Three-index conditions on a few orbitals: singlet o-xylylene (C₈H₈), (10e, 10o)

The model geometry, chosen for the singlet, is planar C2v, with these bond lengths in Å: C1–C2, C7–C8 1.35; C2–C3, C6–C7 1.45; C2–C7 1.47; C3–C4, C5–C6 1.34; C4–C5 1.43; C1–H1, C8–H7 1.08; C1–H2, C8–H8 1.07; C3–H3, C6–H6 1.08; C4–H4, C5–H5 1.08. Angles: C3–C2–C1 119°, C7–C2–C1 124°, H1–C1–C2 121°, H2–C1–C2 123°, H3–C3–C2 117°, H4–C4–C3 121°. Dihedral: C3–C2–C1–H1 0°. H is the Coulomb Hamiltonian of 10 electrons in the 10 natural orbitals of a ¹A₁ CASSCF/6-31G solution, with 23 inner orbitals (12 a₁, 11 b₂) kept full. This finite model is defined by its integrals in double precision, and its lower bounds say nothing about the continuum.

Orbitals (C2v labels; main atomic weights):
1 (a₁): σ(C4–C5); C4/C5 2p 75%, C4/C5 2s 22%
2 (b₁): π(C–C); C2/C7 2p 35%, C3/C6 2p 28%, C4/C5 2p 27%
3 (b₁): π(C–C); C4/C5 2p 42%, C2/C7 2p 28%
4 (a₂): π(C–C); C3/C6 2p 46%, C2/C7 2p 22%, C1/C8 2p 17%
5 (a₂): mixed π; C1/C8 2p 51%, C3/C6 2p 19%
6 (b₁): mixed π; C1/C8 2p 50%, C3/C6 2p 20%
7 (b₁): π*(C–C); C3/C6 2p 46%, C2/C7 2p 24%, C1/C8 2p 16%
8 (a₂): π*(C–C); C4/C5 2p 43%, C2/C7 2p 28%
9 (a₂): π*(C–C); C2/C7 2p 37%, C3/C6 2p 26%, C4/C5 2p 25%
10 (b₂): σ*(C4–C5); C4/C5 2p 58%, C4/C5 2s 39%

The determinant Φ with occupations |2222200000⟩ lies at −307.4241 hartree. E is H's lowest singlet eigenvalue, in millihartree (mEh) from there, and −E will be called the correlation energy. On which orbitals must T1 and T2′ be imposed to mend the DQG lower bound?

Energy bounds are rounded outwards (lower ones down, upper ones up). The gaps and percentages that follow come from the printed numbers.

⟨H⟩ is linear in the one- and two-electron density matrices (the moments), so its minimum under conditions that every state obeys is a lower bound, here certified in interval arithmetic. The minimizing moments are called the optimum. With annihilators a, occupations n = a†a and their total N, ⟨B†B⟩ ≥ 0 for any linear combination B of monomials aa (D), a†a† (Q) or a†a (G). For aaa (T1) or a†aa (T2), the three-electron terms cancel in ⟨B†B + BB†⟩ ≥ 0. T2′ is ⟨B†B + CC†⟩ ≥ 0, where C is of type a†aa and B adds single annihilators to it. The moments are spin-invariant, and obey the sum rules ⟨X(N − 10)⟩ = ⟨XS_z⟩ = 0 for X = 1 or a†a.

Full CI (5,048 ¹A₁ functions) gives a state Ψ with the leading weights |2222200000⟩ 0.781, |2222020000⟩ 0.051, |2212110100⟩ 0.029, |2221111000⟩ 0.027, |2122110010⟩ 0.0095, |2211201100⟩ 0.0087 and occupations 1.983, 1.948, 1.910, 1.906, 1.784, 0.223, 0.094, 0.089, 0.047, 0.017. Ψ proves E ≤ −145.079 and is numerically exact, so a lower bound's gap to that is its own slack. DQG gives E ≥ −167.8 in 0.5 s, a gap of 22.721 mEh, or 16% of the correlation energy.

Restricted to k orbitals, T1 and T2′ are matrices with one row for each operator, or k(2k² − k + 1) spin-adapted rows. The DQG optimum, with (uncertified) occupations 1.977, 1.944, 1.904, 1.897, 1.720, 0.284, 0.104, 0.096, 0.052, 0.023, violates them by over 10⁻⁵ on 8 of the 45 pairs, 58 of the 120 triples and 178 of the 210 quadruples of orbitals. An eigenvalue is the least value of a condition's mean square over B with coefficients of norm 1. Each line below adds the conditions on one of the most violated sets to DQG, or on all sets of a size at once, as separate matrices.
orbitals | rows | lowest eigenvalue | E ≥ | DQG gap closed
{7,8} | 14 | −0.0039 | −167.8 | 0%
{3,10} | 14 | −0.0026 | −167.8 | 0%
{3,7,8} | 48 | −0.0062 | −167.7 | 0.4%
{4,5,7} | 48 | −0.0061 | −167.8 | 0%
{4,7,8} | 48 | −0.0056 | −167.8 | 0%
{3,4,7,8} | 116 | −0.014 | −167.5 | 1.3%
{4,5,6,7} | 116 | −0.013 | −167.5 | 1.3%
{2,3,4,5} | 116 | −0.013 | −167.4 | 1.8%
{6,7,8,9} | 116 | −0.012 | −167.3 | 2.2%
all pairs | 630 | – | −167.8 | 0%
all triples | 5760 | – | −167.4 | 1.8%

Now grow the best of those quadruples, 6 [mixed π] and 7, 8, 9 [π*(C–C)], by adding each time the orbital that exposes the lowest eigenvalue. The DQG optimum violates T2′ on the set. Take B₁ = a†₇↓a₉↑a₆↑, B₂ = a†₉↓a₉↑a₈↑ and B₃ = a†₉↓a₇↑a₆↑ (braces are anticommutators).
rounded mean of | Ψ | DQG
{B₁†, B₁} = n₆↑(1−n₇↓)n₉↑ + (1−n₆↑)n₇↓(1−n₉↑) = n₇↓ − n₆↑n₇↓ + n₆↑n₉↑ − n₇↓n₉↑ | 0.0214 | 0.0164
{B₂†, B₂} = n₈↑n₉↑(1−n₉↓) + (1−n₈↑)(1−n₉↑)n₉↓ | 0.0149 | 0.0118
{B₃†, B₃} = n₆↑n₇↑(1−n₉↓) + (1−n₆↑)(1−n₇↑)n₉↓ | 0.0122 | 0.0097
{B₁†, B₂} = [n₉↑ + (1−n₉↑)]a†₆↑a†₉↓a₈↑a₇↓ = a†₆↑a†₉↓a₈↑a₇↓ | −0.0067 | −0.0051
{B₁†, B₃} = −[n₆↑ + (1−n₆↑)]a†₉↑a†₉↓a₇↓a₇↑ = −a†₉↑a†₉↓a₇↓a₇↑ | −0.0058 | −0.0113
{B₂†, B₃} = [(1−n₉↓) + n₉↓]a†₈↑a†₉↑a₇↑a₆↑ = a†₈↑a†₉↑a₇↑a₆↑ | 0.0001 | −0.0062
For B = B₁ + B₂ + B₃, the last column gives ⟨B†B + BB†⟩ = 0.0164 + 0.0118 + 0.0097 − 2×0.0051 − 2×0.0113 − 2×0.0062 = −0.0073, against 0.0237 in Ψ. With 116 rows on {6,7,8,9} (0.5 s), E ≥ −167.3: 2.2% of the DQG gap is closed.

Adding orbital 1, 2, 3, 4, 5 or 10 would expose an eigenvalue of −0.0040, −0.0022, −0.0071, −0.0063, −0.010 or −0.0016, so 5 [mixed π] is next. With 230 rows on {5,6,7,8,9} (0.5 s), E ≥ −166.9: 4.0% of the DQG gap is closed.

Adding orbital 1, 2, 3, 4 or 10 would expose an eigenvalue of −0.0047, −0.0073, −0.014, −0.015 or −0.0021, so 4 [π(C–C)] is next. The previous optimum violates T1 on the enlarged set. Take B₁ = a₇↑a₅↑a₄↓ and B₂ = a₇↓a₅↑a₄↑.
rounded mean of | Ψ | optimum
{B₁†, B₁} = n₄↓n₅↑n₇↑ + (1−n₄↓)(1−n₅↑)(1−n₇↑) = 1 − n₄↓ − n₅↑ − n₇↑ + n₄↓n₅↑ + n₄↓n₇↑ + n₅↑n₇↑ | 0.0256 | 0.0154
{B₂†, B₂} = n₄↑n₅↑n₇↓ + (1−n₄↑)(1−n₅↑)(1−n₇↓) | 0.0115 | −0.0008
{B₁†, B₂} = [n₅↑ + (1−n₅↑)]a†₄↓a†₇↑a₇↓a₄↑ = a†₄↓a†₇↑a₇↓a₄↑ | 0.0047 | 0.0063
The last column's −0.0008 for B₂ is already impossible, and the cross term makes it worse. For B = B₁ − 2B₂, ⟨B†B + BB†⟩ = 0.0154 − 4×0.0008 − 4×0.0063 = −0.0130, against 0.0528 in Ψ.
The previous optimum violates T2′ on the enlarged set. Take B₁ = a†₇↓a₇↑a₅↑, B₂ = a†₈↓a₉↑a₄↑ and B₃ = a†₄↓a₅↑a₄↑, with {B₁†, B₂} = 0.
rounded mean of | Ψ | optimum
{B₁†, B₁} = n₅↑n₇↑(1−n₇↓) + (1−n₅↑)(1−n₇↑)n₇↓ = n₇↓ + n₅↑n₇↑ − n₅↑n₇↓ − n₇↑n₇↓ | 0.02989 | 0.02217
{B₂†, B₂} = n₄↑(1−n₈↓)n₉↑ + (1−n₄↑)n₈↓(1−n₉↑) | 0.01654 | 0.01496
{B₃†, B₃} = n₄↑(1−n₄↓)n₅↑ + (1−n₄↑)n₄↓(1−n₅↑) | 0.01557 | 0.00407
{B₁†, B₃} = −[n₅↑ + (1−n₅↑)]a†₄↓a†₇↑a₇↓a₄↑ = −a†₄↓a†₇↑a₇↓a₄↑ | −0.00467 | −0.00628
{B₂†, B₃} = [n₄↑ + (1−n₄↑)]a†₄↓a†₉↑a₈↓a₅↑ = a†₄↓a†₉↑a₈↓a₅↑ | 0.00370 | 0.00651
For B = B₁ − B₂ + 3B₃, the last column gives ⟨B†B + BB†⟩ = 0.02217 + 0.01496 + 9×0.00407 − 6×0.00628 − 6×0.00651 = −0.00298, against 0.13634 in Ψ. With 402 rows on {4,5,6,7,8,9} (0.8 s), E ≥ −165.5: 10% of the DQG gap is closed.

Adding orbital 1, 2, 3 or 10 would expose an eigenvalue of −0.0050, −0.014, −0.024 or −0.0031, so 3 [π(C–C)] is next. The previous optimum violates T1 on the enlarged set. Take B₁ = a₇↑a₅↑a₄↑ and B₂ = a₈↑a₅↑a₃↑.
rounded mean of | Ψ | optimum
{B₁†, B₁} = n₄↑n₅↑n₇↑ + (1−n₄↑)(1−n₅↑)(1−n₇↑) = 1 − n₄↑ − n₅↑ − n₇↑ + n₄↑n₅↑ + n₄↑n₇↑ + n₅↑n₇↑ | 0.014 | 0.007
{B₂†, B₂} = n₃↑n₅↑n₈↑ + (1−n₃↑)(1−n₅↑)(1−n₈↑) | 0.014 | 0.004
{B₁†, B₂} = [n₅↑ + (1−n₅↑)]a†₄↑a†₇↑a₈↑a₃↑ = a†₄↑a†₇↑a₈↑a₃↑ | −0.007 | −0.011
In the last column the cross term's size exceeds the Cauchy–Schwarz limit √(0.007×0.004) = 0.005. For B = B₁ + B₂, ⟨B†B + BB†⟩ = 0.007 + 0.004 − 2×0.011 = −0.011, against 0.014 in Ψ.
The previous optimum violates T2′ on the enlarged set. Take B₁ = a†₈↓a₆↑a₄↑, B₂ = a†₄↓a₅↑a₃↑ and B₃ = a†₃↓a₅↑a₄↑, with {B₁†, B₂} = 0.
rounded mean of | Ψ | optimum
{B₁†, B₁} = n₄↑n₆↑(1−n₈↓) + (1−n₄↑)(1−n₆↑)n₈↓ = n₈↓ + n₄↑n₆↑ − n₄↑n₈↓ − n₆↑n₈↓ | 0.0767 | 0.0927
{B₂†, B₂} = n₃↑(1−n₄↓)n₅↑ + (1−n₃↑)n₄↓(1−n₅↑) | 0.0224 | 0.0167
{B₃†, B₃} = (1−n₃↓)n₄↑n₅↑ + n₃↓(1−n₄↑)(1−n₅↑) | 0.0208 | 0.0080
{B₁†, B₃} = [n₄↑ + (1−n₄↑)]a†₃↓a†₆↑a₈↓a₅↑ = a†₃↓a†₆↑a₈↓a₅↑ | −0.0142 | −0.0238
{B₂†, B₃} = −[n₅↑ + (1−n₅↑)]a†₃↑a†₃↓a₄↓a₄↑ = −a†₃↑a†₃↓a₄↓a₄↑ | −0.0091 | −0.0116
For B = B₁ + 2B₂ + 3B₃, the last column gives ⟨B†B + BB†⟩ = 0.0927 + 4×0.0167 + 9×0.0080 − 6×0.0238 − 12×0.0116 = −0.0505, against 0.1591 in Ψ. With 644 rows on {3,4,5,6,7,8,9} (1.6 s), E ≥ −161.43: 28% of the DQG gap is closed.

Adding orbital 1, 2 or 10 would expose an eigenvalue of −0.0059, −0.020 or −0.0054, so 2 [π(C–C)] is next. The previous optimum violates T1 on the enlarged set. Take B₁ = a₇↑a₅↑a₄↑, B₂ = a₈↑a₅↑a₃↑ and B₃ = a₉↑a₅↑a₂↑.
rounded mean of | Ψ | optimum
{B₁†, B₁} = n₄↑n₅↑n₇↑ + (1−n₄↑)(1−n₅↑)(1−n₇↑) = 1 − n₄↑ − n₅↑ − n₇↑ + n₄↑n₅↑ + n₄↑n₇↑ + n₅↑n₇↑ | 0.0139 | 0.0129
{B₂†, B₂} = n₃↑n₅↑n₈↑ + (1−n₃↑)(1−n₅↑)(1−n₈↑) | 0.0136 | 0.0118
{B₃†, B₃} = n₂↑n₅↑n₉↑ + (1−n₂↑)(1−n₅↑)(1−n₉↑) | 0.0105 | 0.0100
{B₁†, B₂} = [n₅↑ + (1−n₅↑)]a†₄↑a†₇↑a₈↑a₃↑ = a†₄↑a†₇↑a₈↑a₃↑ | −0.0070 | −0.0083
{B₁†, B₃} = [n₅↑ + (1−n₅↑)]a†₄↑a†₇↑a₉↑a₂↑ = a†₄↑a†₇↑a₉↑a₂↑ | −0.0051 | −0.0088
{B₂†, B₃} = [n₅↑ + (1−n₅↑)]a†₃↑a†₈↑a₉↑a₂↑ = a†₃↑a†₈↑a₉↑a₂↑ | −0.0050 | −0.0062
For B = B₁ + B₂ + B₃, the last column gives ⟨B†B + BB†⟩ = 0.0129 + 0.0118 + 0.0100 − 2×0.0083 − 2×0.0088 − 2×0.0062 = −0.0119, against 0.0038 in Ψ.
The previous optimum violates T2′ on the enlarged set. Take B₁ = a†₃↓a₄↑a₂↑, B₂ = a†₄↓a₅↑a₄↑ and B₃ = a†₂↓a₄↑a₃↑.
rounded mean of | Ψ | optimum
{B₁†, B₁} = n₂↑(1−n₃↓)n₄↑ + (1−n₂↑)n₃↓(1−n₄↑) = n₃↓ − n₂↑n₃↓ + n₂↑n₄↑ − n₃↓n₄↑ | 0.0311 | 0.0273
{B₂†, B₂} = n₄↑(1−n₄↓)n₅↑ + (1−n₄↑)n₄↓(1−n₅↑) | 0.0156 | 0.0154
{B₃†, B₃} = (1−n₂↓)n₃↑n₄↑ + n₂↓(1−n₃↑)(1−n₄↑) | 0.0153 | 0.0054
{B₁†, B₂} = −[n₄↑ + (1−n₄↑)]a†₂↑a†₄↓a₅↑a₃↓ = −a†₂↑a†₄↓a₅↑a₃↓ | −0.0078 | −0.0093
{B₁†, B₃} = −[n₄↑ + (1−n₄↑)]a†₂↑a†₂↓a₃↓a₃↑ = −a†₂↑a†₂↓a₃↓a₃↑ | −0.0060 | −0.0096
{B₂†, B₃} = −[n₄↑ + (1−n₄↑)]a†₂↓a†₅↑a₄↓a₃↑ = −a†₂↓a†₅↑a₄↓a₃↑ | −0.0066 | −0.0064
For B = B₁ + B₂ + 2B₃, the last column gives ⟨B†B + BB†⟩ = 0.0273 + 0.0154 + 4×0.0054 − 2×0.0093 − 4×0.0096 − 4×0.0064 = −0.0183, against 0.0419 in Ψ. With 968 rows on {2,3,4,5,6,7,8,9} (4.6 s), E ≥ −153.05: 65% of the DQG gap is closed.

Adding orbital 1 or 10 would expose an eigenvalue of −0.0060 or −0.0057, so 1 [σ(C4–C5)] is next. With 1,386 rows on {1,2,3,4,5,6,7,8,9} (5.7 s), E ≥ −151.31: 73% of the DQG gap is closed.

Orbital 10 [σ*(C4–C5)] comes last. With 1,910 rows on {1,2,3,4,5,6,7,8,9,10} (11 s), E ≥ −146.094: 96% of the DQG gap is closed, and 1.015 mEh (0.70% of the correlation energy) is left.

So 8 of the 10 orbitals, with 51% of the rows, bring 68% of what all 10 gain.